13 repelling beads joined by 18 springs

Classical beads a to m move in three dimensions. Each of the springs ab, ah, aj, bc, bd, bg, de, dl, ef, el, fg, fi, fm, gh, hi, ij, jk, jl has the energy r²/2, and each of the 78 pairs of beads adds 1/r, r being their distance. Springs can cross. Enclose the lowest energy E₀.

Bounds are rounded outwards (lower ones down, upper ones up), the best c down, and energies in other dimensions up. Gaps come from the printed bounds.

For any w > 0, 1/r ≥ m(w) − wr²/2 with m = (3/2)w^(1/3), and equality at w = 1/r³. Giving each pair a weight w leaves Σ m(w) plus a quadratic form in the positions, with the matrix Ω = L − L(w), where L is the springs' graph Laplacian and L(w) that of the weights. So Ω ⪰ 0 proves E₀ ≥ Σ m(w).

Equal weights. The degrees are 3, 4, 1, 3, 3, 4, 3, 3, 3, 4, 1, 3, 1, and det(λ − L) = λ(λ − 1)(λ³ − 11λ² + 34λ − 26)(λ⁴ − 12λ³ + 48λ² − 72λ + 29)². Its lowest nonzero root, 0.6239, must cover the eigenvalue 13w of L(w), so w = 0.04799 (rounded down) and E₀ ≥ 42.51.

Paths. There are 18, 30, 24, 6 pairs at graph distances D = 1, 2, 3, 4. Try w = c/D³. By Cauchy–Schwarz a pair's r² is at most D times the sum of r² along a shortest path, so it loads each spring there by c/D², shared equally among such paths. The loads, divided by c, are
bd ef jl: 1 + 5/4 + 4/9 = 2.6944
ab aj bg fg fi ij: 1 + 4/4 + (9/2)/9 + 2/16 = 2.625
bc fm jk: 1 + 3/4 + 5/9 + 3/16 = 2.4931
ah gh hi: 1 + 2/4 + 3/9 + 1/16 = 1.8958
de dl el: 1 + 2/4 + 3/9 = 1.8333
Loads up to 1 keep Ω ⪰ 0, so c ≈ 0.3711. The unrounded c gives m ≈ 1.0780, 0.5390, 0.3593, 0.2695 and E₀ ≥ 45.81. Testing Ω directly allows c = 0.4887, for 50.21.

Free weights. E is convex in the Gram matrix of the beads, so its minimum in 12 dimensions is easy to find, and its unrounded distances give the best w, here rounded down.
pairs | D | r | w | m
ab aj bg fg fi ij | 1 | 1.477 | 0.31 | 1.0152
ah gh hi | 1 | 1.247 | 0.515 | 1.2023
bc fm jk | 1 | 1.402 | 0.363 | 1.0700
bd ef jl | 1 | 1.533 | 0.277 | 0.9778
de dl el | 1 | 1.209 | 0.565 | 1.2401
ac ak cg gm ik im | 2 | 2.605 | 0.0565 | 0.5756
ad al dg eg ei il | 2 | 2.205 | 0.0932 | 0.6801
ag ai gi | 2 | 1.797 | 0.172 | 0.8342
be bl df dj ej fl | 2 | 2.331 | 0.0789 | 0.6434
bf bj fj | 2 | 2.549 | 0.0603 | 0.5882
bh fh hj | 2 | 2.014 | 0.122 | 0.7440
cd em kl | 2 | 2.558 | 0.0597 | 0.5862
ae di gl | 3 | 2.652 | 0.0535 | 0.5652
af bi gj | 3 | 2.600 | 0.0568 | 0.5766
bk bm cf cj fk jm | 3 | 3.827 | 0.0178 | 0.3916
ce cl dk dm ek lm | 3 | 3.544 | 0.0224 | 0.4228
ch hk hm | 3 | 3.175 | 0.0312 | 0.4722
dh eh hl | 3 | 2.787 | 0.0462 | 0.5382
am ci gk | 4 | 3.966 | 0.016 | 0.3780
ck cm km | 4 | 4.976 | 0.00811 | 0.3014
Ω has the diagonal 1.095, 2.247, 0.32, 1.045, 1.045, 2.247, 1.095, 0.857, 1.095, 2.247, 0.32, 1.045, 0.32, and exact elimination finds only the positive pivots 1.10, 1.81, 0.118, 0.561, 0.827, 1.65, 0.343, 0.126, 0.467, 0.06, 0.003, 0.001. So E₀ ≥ 52.595. Weights of 14 digits (0.01 s) give 52.621182, and with the best of 150 descents in 3D,
52.621182 ≤ E₀ ≤ 52.621183.

Relative to the upper bound, the gap is 19% with equal weights, 13% with paths, 4.6% with the best c and under 0.0001% with free weights. The relaxed optimum spans 3 dimensions (numerically), with Σx² = 18.0, 18.0, 8.52 along its principal axes. The best energies found in 1D (76.0301) and in 2D (55.8331) obey the same bound.